Closed-walk bounds for the Kitaev model on a modulated honeycomb lattice, K = (3, 2, 1, 3)

Spins 1/2, with their three Pauli matrices Γ, sit on an infinite honeycomb lattice with a periodic pattern of couplings. Its 2D cell has six sites (A1, A2, B1, B2, C1, C2), and C1(1,0) is C1 shifted by (1,0) cells. Each cell's nine bonds form four symmetry classes:
class 1, K₁ = 3: A1–B1, A2–B2 (making dimers)
class 2, K₂ = 2: A1–C1, A1–C1(1,0), A2–C2, A2–C2(1,0) (making chains)
class 3, K₃ = 1: B1–B2, B1–B2(−1,0) (making chains)
class 4, K₄ = 3: C1–C2(0,−1) (making dimers)
A site uses a different Γ for each of its bonds in H = Σ K ΓᵢΓⱼ. Bound the ground-state energy per site, e, without assuming a flux sector.

Bounds are rounded outwards (lower ones down, upper ones up), and any percentage after “over” down. Gaps come from the printed bounds.

Kitaev's mapping turns H into free Majorana fermions with conserved bond signs uᵢⱼ = −uⱼᵢ = ±1. For the best signs, e = −⟨|ε|⟩/2, averaged over the eigenvalues ε of Mᵢⱼ = iKuᵢⱼ. Row sums show |ε| ≤ 7. The moments μₙ = ⟨εⁿ⟩ count closed walks, and odd loops cancel against their reverses. Let w₁, w₂, w₃, w₄, w₅, w₆ be the mean product of iu around these loops, from −1 (π flux) to 1:
w₁: A1–C1–C2(0,−1)–A2(0,−1)–C2(1,−1)–C1(1,0), one hexagon a cell
w₂: A1–B1–B2–B1(1,0)–A1(1,0)–C1(1,0), two hexagons a cell
w₃: A1–B1–B2–B1(1,0)–A1(1,0)–C1(1,0)–C2(1,−1)–A2(0,−1)–C2(0,−1)–C1, four decagons a cell
w₄: A1–B1–B2(−1,0)–A2(−1,0)–C2–A2–B2–B1(1,0)–A1(1,0)–C1(1,0), two decagons a cell
w₅: A1–C1–C2(0,−1)–A2(0,−1)–C2(1,−1)–A2(1,−1)–C2(2,−1)–C1(2,0)–A1(1,0)–C1(1,0), one decagon a cell
w₆: A1–B1–B2–B1(1,0)–B2(1,0)–B1(2,0)–A1(2,0)–C1(2,0)–A1(1,0)–C1(1,0), two decagons a cell
With ΣK² = 17 at A1, 11 at B1 and 17 at C1,
  μ₂ = 15
  μ₄ = 363
  μ₆ = 10391 + 288w₁ + 144w₂
  μ₈ = 323019 + 26112w₁ + 10752w₂
  μ₁₀ = 10531935 + 1588800w₁ + 564720w₂ + 17280w₃ + 8640w₄ + 7680w₅ + 960w₆

Cauchy–Schwarz gives e ≥ −√μ₂/2 ≥ −1.9365. An even polynomial that touches t = |ε| from above at 3 and 6 uses more:
  32076 + 6075t² − 108t⁴ + t⁶ − 26244t = (t − 3)²(t − 6)²(99 + 18t + t²) ≥ 0.
Averaging gives 26244⟨|ε|⟩ ≤ 94388 + 288w₁ + 144w₂, which is at most 94820, at w₁ = 1 and w₂ = 1. So e ≥ −23705/13122 > −1.8066.

For a trial sector, take u = 1 along each bond as listed, but −1 on A1–C1, A2–C2(1,0) and B1–B2, repeated in every cell. Then w₁ = 1, w₂ = 1, w₃ = 1, w₄ = 1, w₅ = 1 and w₆ = 1, and this sector has μ₄ = 363 and μ₆ = 10823. Hölder's inequality gives e ≤ −√(μ₂³/μ₄)/2 ≤ −1.5245, and polynomials under |ε| of degree 8, 12, 16 and 60 give −1.6874, −1.7271, −1.7426 and −1.7605. An uncertified band sum is −1.7616.

Any even polynomial above |ε| on [0, 7] bounds e from below once every loop is given its worst flux. A linear program picks one of each degree, and Sturm's theorem checks it. The last two columns describe the uncertified optimum, and like the gap they use the loop relations.
degree | loop types | e ≥ | with loop relations | relative gap to −1.7605 | touches at t | w₁, w₂, w₃, w₄
2 | 0 | −1.9365 | −1.9365 | 10% | 3.9 | –
4 | 0 | −1.8508 | −1.8508 | 5.1% | 3.3, 7.0 | –
6 | 2 | −1.8023 | −1.8023 | 2.4% | 2.6, 5.7 | 1, 1
8 | 2 | −1.7906 | −1.7906 | 1.7% | 2.4, 5.2, 7.0 | 1, 1
10 | 6 | −1.7774 | −1.7774 | 0.96% | 1.9, 4.2, 6.1 | 1, 1, 1, 1
12 | 9 | −1.7746 | −1.7742 | 0.78% | 1.8, 4.0, 6.0, 7.0 | 1, 1, 1, 1
14 | 26 | −1.7710 | −1.7699 | 0.53% | 1.5, 3.5, 5.1, 6.3 | 1, 1, 1, 1
16 | 45 | −1.7703 | −1.7686 | 0.46% | 1.4, 3.3, 4.9, 6.2, 7.0 | 1, 1, 1, 1
18 | 130 | −1.7694 | −1.7667 | 0.35% | 1.3, 3.0, 4.4, 5.7, 6.4 | 1, 1, 1, 1
Two loops of type 2 merge into one of type 6, whose sign is their product. That relation requires 2w₂ − w₆ ≤ 1. Without the relations, the optimum at degree 14 has w₂ = 1 and w₆ = −1, which makes the left side 3.

The best lower bound is the table's entry for degree 18 with loop relations, from a separate polynomial that isn't printed. So −1.7667 ≤ e ≤ −1.7605. At degree 18 with the loop relations, w₁ ≤ 0.19 would force e ≥ −1.7604, so over 59% of those hexagons have zero flux; and w₂ ≤ 0.16 would force e ≥ −1.7604, so over 58% of those hexagons have zero flux; and w₃ ≤ 0.15 would force e ≥ −1.7604, so over 57% of those decagons have zero flux. Only w₁, w₂ and w₃ were tested in this way.